Ising model on the quartz net: how to share the energy among clusters

The infinite quartz net has sites (1,0,0), (0,1,1), (1,1,2), repeated with periods (2,0,0), (0,2,0) and (0,0,3), with metric R² = 2x² + 2xy + 2y² + z². Each site has a spin σ = ±1, and H = Σ J σᵢσⱼ − Σ h σᵢ, counting each pair once, with couplings labelled by symmetry class.

class | R² | example | pairs per site
1 | 3 | (1,0,0) to (0,1,1) | 2
2 | 6 | (1,0,0) to (1,1,2) | 2
3 | 7 | (−1,0,0) to (0,1,1) | 2

Bound the ground-state energy per site, E₀, for (J₁, J₂, J₃, h) = (4, 3, −3, 9), (5, 5, 1, 9) and (10, −1, −2, 20).

With spatial averages M = ⟨σ⟩ and C = ⟨σᵢσⱼ⟩, the energy per site is E = 2J₁C₁ + 2J₂C₂ + 2J₃C₃ − hM. If a cluster's energy ε averages to E over its symmetry images, then E₀ ≥ min ε. Equal shares divide each coefficient by the number of such terms in the cluster. Optimized shares, from a linear program, move weight between terms that are congruent under the lattice's symmetries. Consistent marginals also allow differences of congruent products that are not in H, which average to zero too. Every bound is checked exactly on all states. The clusters need not be nested, and a site's letter also stands for its value.

sites | cluster | terms in M, C₁, C₂, C₃ | states up to symmetry
4 | a (1,0,0), b (0,1,1), c (1,−1,2), d (1,0,3) | 4, 2, 2, 1 | 10
6 | a (1,1,−1), b (1,0,0), c (1,2,0), d (0,1,1), e (2,1,1), f (1,1,2) | 6, 6, 4, 2 | 24
8 | a (−1,0,0), b (1,0,0), c (0,−1,1), d (0,1,1), e (1,−1,2), f (−1,1,2), g (−1,0,3), k (1,0,3) | 8, 6, 4, 6 | 76
10 | a (1,1,−1), b (1,0,0), c (3,0,0), d (−1,2,0), e (1,2,0), f (2,−1,1), g (0,1,1), k (2,1,1), l (0,3,1), m (1,1,2) | 10, 10, 4, 8 | 288
12 | a (−1,0,0), b (1,0,0), c (0,−1,1), d (0,1,1), e (−1,−1,2), f (1,−1,2), g (−1,1,2), k (1,1,2), l (−1,0,3), m (1,0,3), o (0,−1,4), p (0,1,4) | 12, 12, 10, 8 | 1104

The 6-site cluster can be checked by hand. The table below lists its states up to symmetry, with their sums of the terms in M, C₁, C₂, C₃, and their energies.
For (4, 3, −3, 9), equal shares for (M, C₁, C₂, C₃) are (−3/2, 4/3, 3/2, −3), which gives ε₁ ≥ −53/3. Adding −(3/4)(a + f) + (3/8)(b + c + d + e) − (1/8)(ab + ac + df + ef) + (1/4)(bd + ce), which averages to 0, gives ε₁′ ≥ −41/3.
For (5, 5, 1, 9), equal shares are (−3/2, 5/3, 5/2, 1), which gives ε₂ ≥ −43/3. Adding −(3/4)(a + f) + (3/8)(b + c + d + e) − (1/8)(ab + ac + df + ef) + (1/4)(bd + ce), which averages to 0, gives ε₂′ ≥ −31/3.
For (10, −1, −2, 20), equal shares are (−10/3, 10/3, −1/2, −2), which gives ε₃ ≥ −18.

abcdef | sums of its terms | 6ε₁ | 6ε₁′ | 6ε₂ | 6ε₂′ | 6ε₃
++++++ | 6, 6, 4, 2 | −6 | −6 | 78 | 78 | −36
+++++− | 4, 2, 0, 2 | −56 | −44 | −4 | 8 | −64
++++−+ | 4, 2, 2, 0 | −2 | −8 | 14 | 8 | −46
++++−− | 2, 2, −2, 0 | −20 | −17 | −28 | −25 | 6
+++−−+ | 2, −2, 0, −2 | 2 | −10 | −50 | −62 | −56
+++−−− | 0, 2, −4, −2 | 16 | 10 | −52 | −58 | 76
++−++− | 2, −2, 2, 0 | −16 | −10 | −8 | −2 | −86
++−+−+ | 2, 2, 0, −2 | 34 | 28 | −10 | −16 | 24
++−+−− | 0, 2, 0, −2 | 52 | 55 | 8 | 11 | 64
++−−++ | 2, −2, 0, 2 | −70 | −82 | −26 | −38 | −104
++−−+− | 0, −2, 0, 2 | −52 | −55 | −8 | −11 | −64
++−−−+ | 0, −2, −2, 0 | −34 | −46 | −50 | −62 | −34
++−−−− | −2, 2, −2, 0 | 16 | 10 | 8 | 2 | 86
+−−++− | 0, −6, 4, −2 | 24 | 24 | −12 | −12 | −108
+−−+−− | −2, −2, 2, 0 | 20 | 17 | 28 | 25 | −6
+−−−−+ | −2, −2, −4, 2 | −70 | −82 | −50 | −62 | −12
+−−−−− | −4, 2, 0, 2 | 16 | 10 | 68 | 62 | 96
−++++− | 2, −2, −4, 2 | −106 | −82 | −86 | −62 | −92
−+++−− | 0, −2, −2, 0 | −34 | −19 | −50 | −35 | −34
−++−−− | −2, −2, 0, −2 | 38 | 44 | −14 | −8 | 24
−+−+−− | −2, 2, 0, −2 | 70 | 82 | 26 | 38 | 104
−+−−+− | −2, −2, 0, 2 | −34 | −28 | 10 | 16 | −24
−+−−−− | −4, 2, 2, 0 | 70 | 73 | 86 | 89 | 114
−−−−−− | −6, 6, 4, 2 | 102 | 102 | 186 | 186 | 204

For (4, 3, −3, 9), take σ = −1 only where x − y ≡ 0 mod 3 (9-site cell). Its moments (M, C₁, C₂, C₃) are (1/3, −1/3, −1/3, 1), so E₀ ≤ −41/3. The table gives a lowest state of each cluster under equal shares, and its lower bounds. Gaps, in brackets, are relative to the ordering energy (a uniformly random configuration’s energy minus this one’s), 41/3. Consistent marginals gain nothing over optimized shares on these clusters. An entry “same” repeats the bound to its left.

sites | lowest state | equal | optimized
4 | +−−+ | −20 (46%) | same
6 | −++++− | −53/3 (29%) | −41/3
8 | +−−++−+− | −20 (46%) | same
10 | +−++−+−−++ | −93/5 (36%) | −41/3
12 | +−−+++−++−−+ | −493/30 (20%) | −41/3

So E₀ = −41/3. On 6 sites equal shares pick −++++−, which, averaged over the cluster's symmetries, gives ⟨b⟩ = 1 but ⟨a⟩ = −1, although these are congruent.

For (5, 5, 1, 9), take σ = −1 only where x + y ≡ 0 mod 2 (3-site cell). Its moments are (1/3, −1/3, −1/3, −1/3), so E₀ ≤ −31/3. Gaps, in brackets, are relative to the ordering energy, 31/3. Consistent marginals gain nothing over optimized shares on these clusters.

sites | lowest state | equal | optimized
4 | +−−+ | −18 (74%) | same
6 | −++++− | −43/3 (39%) | −31/3
8 | +−−++−+− | −18 (74%) | same
10 | +−++−+−−++ | −79/5 (53%) | −31/3
12 | ++++−−−−++++ | −37/3 (19%) | −31/3

So E₀ = −31/3.

For (10, −1, −2, 20), take σ = −1 only where z ≡ 0 mod 2 (6-site cell). Its moments are (0, −1, 1, −1), so E₀ ≤ −18. Gaps, in brackets, are relative to the ordering energy, 18. Consistent marginals gain nothing over optimized shares on these clusters.

sites | lowest state | equal | optimized
4 | +−−+ | −22 (22%) | same
6 | +−−++− | −18 | same
8 | +−−++−+− | −22 (22%) | same
10 | +−++−++++− | −22 (22%) | −18
12 | ++−−++++−−++ | −74/3 (37%) | −18

So E₀ = −18. On 10 sites equal shares pick +−++−++++−, which gives ⟨c⟩ = 1 but ⟨a⟩ = 0.

The linear programs for the two largest clusters took 0.1 s on 10 sites and 0.6 s on 12 sites.